Is the CCSD density matrix that of any state? FPO with P–O at 1.8 Å, (6e, 6o)

The model geometry is Cs, with these bond lengths in Å: P–O 1.47; P–F 1.61. Angle: F–P–O 110°. From there P–O is set to 1.8 Å, the pieces moving rigidly. H is the Coulomb Hamiltonian of 6 electrons in the 6 natural orbitals of a ¹A′ CASSCF/cc-pVDZ solution, with 13 inner orbitals (11 a′, 2 a″) kept full. This finite model is defined by its integrals in double precision, and its lower bounds say nothing about the continuum.

Orbitals (Cs labels; main atomic weights):
1 (a′): σ(P–F); F 2p 73%, P 3p 19%
2 (a′): σ(P–O); O 2p 66%, P 3p 30%
3 (a″): π(P–O); O 2p 63%, P 3p 35%
4 (a″): π*(P–O); P 3p 58%, O 2p 36%
5 (a′): σ*(P–O); P 3p 49%, O 2p 28%
6 (a′): σ*(P–F); P 3p 47%, F 2p 12%, non-valence 31%

The determinant Φ with occupations |222000⟩ lies at −514.9577 hartree. E is H's lowest singlet eigenvalue, in millihartree (mEh) from there, and −E will be called the correlation energy. Which positivity conditions do the CCSD moments break, and does that take the CCSD energy below E?

Energy bounds are rounded outwards (lower ones down, upper ones up), and the Hartree–Fock, MP2, CCSD and CCSD(T) energies towards E. The bounds' gaps, and the percentages that follow, come from the printed numbers.

⟨H⟩ is linear in the one- and two-electron density matrices (the moments), so its minimum under conditions that every state obeys is a lower bound, here certified in interval arithmetic. The minimizing moments are called the optimum. With annihilators a, occupations n = a†a and their total N, ⟨B†B⟩ ≥ 0 for any linear combination B of monomials aa (D), a†a† (Q) or a†a (G). For aaa (T1) or a†aa (T2), the three-electron terms cancel in ⟨B†B + BB†⟩ ≥ 0. The moments are spin-invariant, and obey the sum rules ⟨X(N − 6)⟩ = ⟨XS_z⟩ = 0 for X = 1 or a†a.

Full CI (95 ¹A′ functions) gives a state Ψ with the leading weights |222000⟩ 0.879, |220200⟩ 0.069, |211110⟩ 0.025, |202020⟩ 0.013, |022002⟩ 0.0067, |200220⟩ 0.0036. Ψ proves E ≤ −136.626 and is numerically exact, so a lower bound's gap to that is its own slack. MP2, CCSD (iterated from the CISD amplitudes) and CCSD(T) are floating-point values for the same H, on the restricted Hartree–Fock solution that Φ relaxes to. Its HOMO–LUMO gap is 0.48 hartree. In mEh from Φ, it lies at −1.249, MP2 at −116.017, CCSD at −133.594 and CCSD(T) at −135.009.

The CCSD moments are symmetrized matrix elements between its left (Λ) and right states. They obey the sum rules and give its energy, but since the two states differ, squares need not be positive. Like the optima, they are uncertified. In this selection, n with no arrow counts both spins, and S is an orbital's spin.
rounded mean of | Ψ | CCSD | DQG+T1+T2 | DQG
n₁ | 1.982 | 1.982 | 1.982 | 1.982
n₂ | 1.940 | 1.945 | 1.937 | 1.932
n₃ | 1.826 | 1.836 | 1.827 | 1.813
n₄ | 0.174 | 0.164 | 0.173 | 0.187
n₅ | 0.061 | 0.056 | 0.064 | 0.069
n₆ | 0.017 | 0.017 | 0.017 | 0.017
a†₄↑a†₄↓a₃↓a₃↑ | −0.255 | −0.251 | −0.254 | −0.267
a†₅↑a†₅↓a₂↓a₂↑ | −0.122 | −0.120 | −0.126 | −0.135
a†₆↑a†₆↓a₁↓a₁↑ | −0.086 | −0.087 | −0.086 | −0.087
S₂·S₅ | −0.015 | −0.013 | −0.014 | −0.018
S₃·S₄ | −0.014 | −0.013 | −0.014 | −0.012

An eigenvalue is the least value of a condition's mean square over B with coefficients of norm 1. For the CCSD moments:
condition | eigenvalue | its operator B
D | −0.00058 | 0.74 a₅↓a₅↑ − 0.64 a₄↓a₄↑ − 0.16 a₃↓a₃↑ + …
Q | −0.00059 | 0.78 a†₂↑a†₂↓ − 0.60 a†₃↑a†₃↓ − 0.15 a†₄↑a†₄↓ + …
G | −0.00054 | 0.85 a†₂↑a₅↓ + 0.50 a†₃↑a₄↓ − 0.10 a†₄↑a₃↓ + …
T1 | −0.00016 | 0.57 a₄↓a₃↑a₂↑ + 0.51 a₅↑a₃↓a₃↑ − 0.42 a₄↑a₃↓a₂↑ + 0.30 a₅↑a₄↑a₃↓ − 0.19 a₅↓a₄↑a₃↑ + …
T2 | −0.0013 | 0.49 n₄↓a₃↑ + 0.42 n₄↑a₃↑ − 0.34 a†₃↓a₄↓a₄↑ − 0.34 a†₅↑a₄↑a₂↑ − 0.27 n₃↓a₃↑ + …

CCSD violates D, for example on orbitals 3 [π(P–O)], 4 [π*(P–O)] and 5 [σ*(P–O)]. Take B₁ = a₃↓a₃↑, B₂ = a₄↓a₄↑ and B₃ = a₅↓a₅↑.
rounded mean of | Ψ | CCSD
B₁†B₁ = n₃↑n₃↓ | 0.90027 | 0.90574
B₂†B₂ = n₄↑n₄↓ | 0.07415 | 0.06944
B₃†B₃ = n₅↑n₅↓ | 0.01684 | 0.01500
B₁†B₂ = a†₃↑a†₃↓a₄↓a₄↑ | −0.25525 | −0.25098
B₁†B₃ = a†₃↑a†₃↓a₅↓a₅↑ | −0.02079 | −0.02025
B₂†B₃ = a†₄↑a†₄↓a₅↓a₅↑ | 0.00758 | 0.00780
For B = 2B₁ + 7B₂ − B₃, the last column gives ⟨B†B⟩ = 4×0.90574 + 49×0.06944 + 0.01500 − 28×0.25098 + 4×0.02025 − 14×0.00780 = −0.01512, against 0.08131 in Ψ.

CCSD violates Q, for example on orbitals 2 [σ(P–O)], 3 [π(P–O)] and 4 [π*(P–O)]. Take B₁ = a†₄↑a†₄↓, B₂ = a†₃↑a†₃↓ and B₃ = a†₂↑a†₂↓.
rounded mean of | Ψ | CCSD
B₁†B₁ = (1−n₄↑)(1−n₄↓) = 1 − n₄↑ − n₄↓ + n₄↑n₄↓ | 0.90038 | 0.90583
B₂†B₂ = (1−n₃↑)(1−n₃↓) = 1 − n₃↑ − n₃↓ + n₃↑n₃↓ | 0.07426 | 0.06953
B₃†B₃ = (1−n₂↑)(1−n₂↓) = 1 − n₂↑ − n₂↓ + n₂↑n₂↓ | 0.01689 | 0.01507
B₁†B₂ = a₄↓a₄↑a†₃↑a†₃↓ = a†₃↑a†₃↓a₄↓a₄↑ | −0.25525 | −0.25098
B₁†B₃ = a₄↓a₄↑a†₂↑a†₂↓ = a†₂↑a†₂↓a₄↓a₄↑ | −0.01841 | −0.01818
B₂†B₃ = a₃↓a₃↑a†₂↑a†₂↓ = a†₂↑a†₂↓a₃↓a₃↑ | 0.00719 | 0.00751
For B = 2B₁ + 7B₂ − B₃, the last column gives ⟨B†B⟩ = 4×0.90583 + 49×0.06953 + 0.01507 − 28×0.25098 + 4×0.01818 − 14×0.00751 = −0.01450, against 0.08313 in Ψ.

CCSD violates G, for example on orbitals 2 [σ(P–O)], 3 [π(P–O)], 4 [π*(P–O)] and 5 [σ*(P–O)]. Take B₁ = a†₅↑a₂↓, B₂ = a†₃↑a₄↓ and B₃ = a†₂↑a₅↓.
rounded mean of | Ψ | CCSD
B₁†B₁ = n₂↓(1−n₅↑) = n₂↓ − n₂↓n₅↑ | 0.95762 | 0.96125
B₂†B₂ = (1−n₃↑)n₄↓ = n₄↓ − n₃↑n₄↓ | 0.07537 | 0.07092
B₃†B₃ = (1−n₂↑)n₅↓ = n₅↓ − n₂↑n₅↓ | 0.01797 | 0.01641
B₁†B₂ = a†₂↓a₅↑a†₃↑a₄↓ = −a†₂↓a†₃↑a₅↑a₄↓ | −0.03924 | −0.04127
B₁†B₃ = a†₂↓a₅↑a†₂↑a₅↓ = −a†₂↑a†₂↓a₅↓a₅↑ | 0.12178 | 0.11977
B₂†B₃ = a†₄↓a₃↑a†₂↑a₅↓ = −a†₂↑a†₄↓a₅↓a₃↑ | −0.01477 | −0.01635
For B = B₁ − B₂ − 8B₃, the last column gives ⟨B†B⟩ = 0.96125 + 0.07092 + 64×0.01641 + 2×0.04127 − 16×0.11977 − 16×0.01635 = −0.01297, against 0.07675 in Ψ.

CCSD violates T1, for example on orbitals 2 [σ(P–O)], 3 [π(P–O)] and 4 [π*(P–O)]. Take B₁ = a₃↓a₃↑a₂↑, B₂ = a₄↓a₃↑a₂↑ and B₃ = a₄↑a₃↑a₂↓ (braces are anticommutators).
rounded mean of | Ψ | CCSD
{B₁†, B₁} = n₂↑n₃↑n₃↓ + (1−n₂↑)(1−n₃↑)(1−n₃↓) = 1 − n₂↑ − n₃↑ − n₃↓ + n₂↑n₃↑ + n₂↑n₃↓ + n₃↑n₃↓ | 0.890946 | 0.890647
{B₂†, B₂} = n₂↑n₃↑n₄↓ + (1−n₂↑)(1−n₃↑)(1−n₄↓) | 0.005527 | 0.004620
{B₃†, B₃} = n₂↓n₃↑n₄↑ + (1−n₂↓)(1−n₃↑)(1−n₄↑) | 0.003099 | 0.003650
{B₁†, B₂} = [n₂↑n₃↑ − (1−n₂↑)(1−n₃↑)]a†₃↓a₄↓ = −(1 − n₂↑ − n₃↑)a†₃↓a₄↓ | 0.004779 | 0.011043
{B₁†, B₃} = [n₃↑ + (1−n₃↑)]a†₂↑a†₃↓a₄↑a₂↓ = a†₂↑a†₃↓a₄↑a₂↓ | 0.000419 | −0.000311
{B₂†, B₃} = [n₃↑ + (1−n₃↑)]a†₂↑a†₄↓a₄↑a₂↓ = a†₂↑a†₄↓a₄↑a₂↓ | 0.004112 | 0.004098
For B = B₁ − 50B₂ + 55B₃, the last column gives ⟨B†B + BB†⟩ = 0.890647 + 2500×0.004620 + 3025×0.003650 − 100×0.011043 − 110×0.000311 − 5500×0.004098 = −0.195613, against 1.035111 in Ψ.

CCSD violates T2, for example on orbitals 2 [σ(P–O)], 3 [π(P–O)] and 4 [π*(P–O)]. Take B₁ = a†₂↓a₃↑a₂↑ and B₂ = a†₄↓a₄↑a₃↑.
rounded mean of | Ψ | CCSD
{B₁†, B₁} = n₂↑(1−n₂↓)n₃↑ + (1−n₂↑)n₂↓(1−n₃↑) = n₂↓ − n₂↑n₂↓ + n₂↑n₃↑ − n₂↓n₃↑ | 0.005802 | 0.004508
{B₂†, B₂} = n₃↑n₄↑(1−n₄↓) + (1−n₃↑)(1−n₄↑)n₄↓ | 0.003111 | 0.003662
{B₁†, B₂} = −[n₃↑ + (1−n₃↑)]a†₂↑a†₄↓a₄↑a₂↓ = −a†₂↑a†₄↓a₄↑a₂↓ | −0.004112 | −0.004098
In the last column the cross term's size exceeds the Cauchy–Schwarz limit √(0.004508×0.003662) = 0.004063. For B = 5B₁ + 6B₂, ⟨B†B + BB†⟩ = 25×0.004508 + 36×0.003662 − 60×0.004098 = −0.001348, against 0.010326 in Ψ.

The lower bounds L are:
conditions | L | gap over −E | seconds
DQ | −443.780 | 225% | 0.07
DQG | −142.459 | 4.3% | 0.1
DQG+T1 | −139.623 | 2.2% | 0.2
DQG+T1+T2 | −137.372 | 0.55% | 0.7
Each comes with an identity ⟨H⟩ − L = a sum of squares, which holds for any moments that obey the sum rules. Split by condition, the certificates found give, in mEh:
certificate | moments | D | Q | G | T1 | T2 | rounding | ⟨H⟩ − L
DQ | Ψ | 176.214 | 130.938 | – | – | – | 0.002 | 307.154
DQ | CCSD | 173.673 | 136.513 | – | – | – | 0.000 | 310.186
DQG | Ψ | 0.287 | 0.356 | 5.189 | – | – | 0.001 | 5.833
DQG | CCSD | 0.243 | 0.266 | 8.356 | – | – | 0.000 | 8.865
DQG+T1 | Ψ | 0.634 | 0.191 | 1.882 | 0.288 | – | 0.002 | 2.997
DQG+T1 | CCSD | −0.054 | 0.072 | 5.703 | 0.308 | – | 0.000 | 6.029
DQG+T1+T2 | Ψ | 0.001 | 0.000 | 0.416 | 0.001 | 0.327 | 0.001 | 0.746
DQG+T1+T2 | CCSD | 0.004 | 0.004 | 1.567 | 0.012 | 2.192 | −0.001 | 3.778

CCSD is at least 3.032 mEh above E (about 2.2% of −E), although no state has its moments. CCSD(T) is at least 1.617 mEh above E (about 1.2% of −E). MP2 is at least 20.609 mEh above E (about 15% of −E).